Bazley's bounds for two particles on a sphere, with softened dipolar repulsion

Two spin-½ fermions on the surface of a sphere in ℝ³ have H = −½(∇₁² + ∇₂²) + V, with V = 8/(1 + r³) along the chord r, for unit radius. E is the second level of symmetry ¹P°, whose states are functions of r times z₁ + z₂.

Bounds are rounded outwards (lower ones down, upper ones up). Gaps come from the printed numbers.

Write the state as f(r) times the free state with orbital momenta 0 and 1. On f, H = 1 + K + V, and means ⟨…⟩ have the weight r(4 − r²) on [0, 2]. Here Krᵏ = ¼k(k + 4) rᵏ − k² rᵏ⁻², so Kr² = −4 + 3r² and Kr⁴ = −16r² + 8r⁴. ⟨Krᵏ⟩ = 0 and ⟨r⟩ = 16/15 give ⟨r²⟩ = 4/3, ⟨r³⟩ = 64/35, ⟨r⁴⟩ = 8/3, ⟨r⁵⟩ = 256/63, ⟨r⁶⟩ = 32/5, ⟨r⁷⟩ = 1024/99, ⟨r⁸⟩ = 256/15, ⟨r⁹⟩ = 4096/143 and ⟨r¹¹⟩ = 16384/195.

K has eigenfunctions f₀ = 1, f₁ = 1 − (3/4)r² and f₂ = 1 − 2r² + (5/8)r⁴, at 0, 3 and 8, and ⟨f₁²⟩ = ⟨1 − (3/2)r² + (9/16)r⁴⟩ = 1 − 2 + 3/2 = 1/2 and ⟨f₂²⟩ = ⟨1 − 4r² + (21/4)r⁴ − (5/2)r⁶ + (25/64)r⁸⟩ = 1 − 16/3 + 14 − 16 + 20/3 = 1/3. If P projects on the first n, Schwarz's inequality gives Bazley's V ≥ P(PV⁻¹P)⁻¹P. K plus this smaller operator is an n × n matrix with all other levels untouched, so its levels are lower bounds. V⁻¹ = (1 + r³)/8 needs
⟨f₀|1 + r³|f₀⟩ = ⟨1 + r³⟩ = 1 + 64/35 = 99/35
⟨f₀|1 + r³|f₁⟩ = ⟨1 − (3/4)r² + r³ − (3/4)r⁵⟩ = 1 − 1 + 64/35 − 64/21 = −128/105
⟨f₁|1 + r³|f₁⟩ = ⟨1 − (3/2)r² + r³ + (9/16)r⁴ − (3/2)r⁵ + (9/16)r⁷⟩ = 677/330
⟨f₀|1 + r³|f₂⟩ = ⟨1 − 2r² + r³ + (5/8)r⁴ − 2r⁵ + (5/8)r⁷⟩ = 64/385
⟨f₁|1 + r³|f₂⟩ = ⟨1 − (11/4)r² + r³ + (17/8)r⁴ − (11/4)r⁵ − (15/32)r⁶ + (17/8)r⁷ − (15/32)r⁹⟩ = −3968/5005
⟨f₂|1 + r³|f₂⟩ = ⟨1 − 4r² + r³ + (21/4)r⁴ − 4r⁵ − (5/2)r⁶ + (21/4)r⁷ + (25/64)r⁸ − (5/2)r⁹ + (25/64)r¹¹⟩ = 4931/3465.
Normalized, V⁻¹ ≈ [[0.3536, −0.2155, 0.03599], [−0.2155, 0.5129, −0.2427], [0.03599, −0.2427, 0.5337]], which is inverted before rounding.
For n = 2, inverting and adding K gives [[3.8019, 1.5975], [1.5975, 5.6210]], with second eigenvalue 4.71145 + √(0.90955² + 1.5975²) ≈ 6.550 < 8, so E − 1 ≥ 6.549.
For n = 3, inverting and adding K gives [[3.9585, 1.9586, 0.6239], [1.9586, 6.4538, 1.4389], [0.6239, 1.4389, 10.4863]], with second eigenvalue 6.857 < 15, so E − 1 ≥ 6.857.

Rayleigh–Ritz in the same functions gives upper bounds. Here are the bounds on E − 1, with gaps relative to V's shift of this level, about 3.86.
n | lower | upper | gap
2 | 6.549 | 7.666 | 29%
3 | 6.8573 | 6.8638 | 0.17%
4 | 6.8575 | 6.8631 | 0.15%
8 | 6.862006 | 6.862019 | 0.00034%
16 | 6.862017496 | 6.862017514 | 4.7×10⁻⁷%
32 | 6.86201751293 | 6.86201751300 | 1.8×10⁻⁹%
Altogether 7.86201751293 ≤ E ≤ 7.86201751300.